A particle in a convex hexagon

The vertices are A(0, 0), B(2, 0), C(4, 1), D(5, 2), E(1, 2) and F(0, 1). Bound the lowest eigenvalue λ of the continuum −∇² with hard walls.

Bounds are rounded outwards (lower ones down, upper ones up), and mean energies are rounded up. Gaps and errors come from the printed bounds.

Each side has a linear function d that vanishes on it, and a point's distance from it is d/|∇d|.

side | function | length | value at (2, 1) | length/distance
AB | d₁ = y | 2 | 1 | 2
BC | d₂ = 2y + 2 − x | √5 | 2 | 5/2
CD | d₃ = y + 3 − x | √2 | 2 | 1
DE | d₄ = 2 − y | 4 | 1 | 4
EF | d₅ = x + 1 − y | √2 | 2 | 1
FA | d₆ = x | 1 | 2 | 1/2

The area is S = 7, the perimeter P = 12.0645, and the last column adds up to Q = 11.000. As d₁ + d₄ = 2, the inradius is R ≤ 2/(1 + 1) ≤ 1.000. With j = 2.4048255… the first zero of J₀, the classical inequalities for convex regions give:

name | inequality | bound
Hersch | λ ≥ (π/2R)² | 2.467
Makai | λ ≥ (πP/4S)² | 1.832
Faber–Krahn | λ ≥ πj²/S | 2.595
Pólya–Szegő | λ ≤ j²Q/2S | 4.544
Pólya | λ ≤ (πP/2S)² | 7.330

Next, |∇ψ|² = (1/5)(∂xψ + 2∂yψ)² + (1/5)(2∂xψ − ∂yψ)². The longest chords in these directions are 1×(1, 2) (between E and A) and (5/4)×(2, −1) (between E and (7/2, 3/4)). On a chord t×v, the squared derivative along v costs at least π²/t², so λ ≥ π²(1/5 + 16/125) ≥ 3.237.

Barta's bound is the infimum of −∇²φ/φ for a positive φ. With φ = d₁^0.5 d₂^0.5 d₃^0.5 d₄^0.9 d₅^0.1 d₆^0.9 that ratio is

0.25/d₁² + 1.25/d₂² + 0.5/d₃² + 0.09/d₄² + 0.18/d₅² + 0.09/d₆² − 1/(d₁d₂) − 0.5/(d₁d₃) + 0.9/(d₁d₄) + 0.1/(d₁d₅) − 1.5/(d₂d₃) + 1.8/(d₂d₄) + 0.3/(d₂d₅) + 0.9/(d₂d₆) + 0.9/(d₃d₄) + 0.2/(d₃d₅) + 0.9/(d₃d₆) − 0.18/(d₄d₅) − 0.18/(d₅d₆).

Exact Bernstein coefficients on 13 triangles show it to be at least 2.32. At (1.5, 0.9), where d = (0.9, 2.3, 2.4, 1.1, 1.6, 1.5), it is 2.328. This bound is below Faber–Krahn's.

Crouzeix–Raviart elements prove λ₂ ≥ 6.33, so Temple's bound is mean − variance/(6.33 − mean). The trial states are d₁d₂d₃d₄d₅d₆ times a polynomial. The mean energy and variance below belong to the polynomial that is best for Temple, and Rayleigh's upper bound has its own.

degree | terms | mean | variance | Temple | Rayleigh | gap/Rayleigh | time
0 | 1 | 5.209 | 31.6 | no bound | 5.209 | – | 8 ms
1 | 3 | 4.048 | 8.28 | 0.419 | 3.986 | 89% | 9 ms
2 | 6 | 3.901 | 7.106 | 0.975 | 3.834 | 75% | 10 ms
4 | 15 | 3.808 | 4.604 | 1.982 | 3.736 | 47% | 20 ms
6 | 28 | 3.862 | 3.264 | 2.539 | 3.718 | 32% | 30 ms
8 | 45 | 3.874 | 2.696 | 2.776 | 3.7118 | 25% | 50 ms

Lehmann–Goerisch with 731 quintic finite-element functions gives 3.706985 ≤ λ ≤ 3.706997. Measured from the latter, Temple's error at degree 8 is about 190 times Rayleigh's. At C, with 161.6°, ψ grows as r^1.11, but these polynomials as r².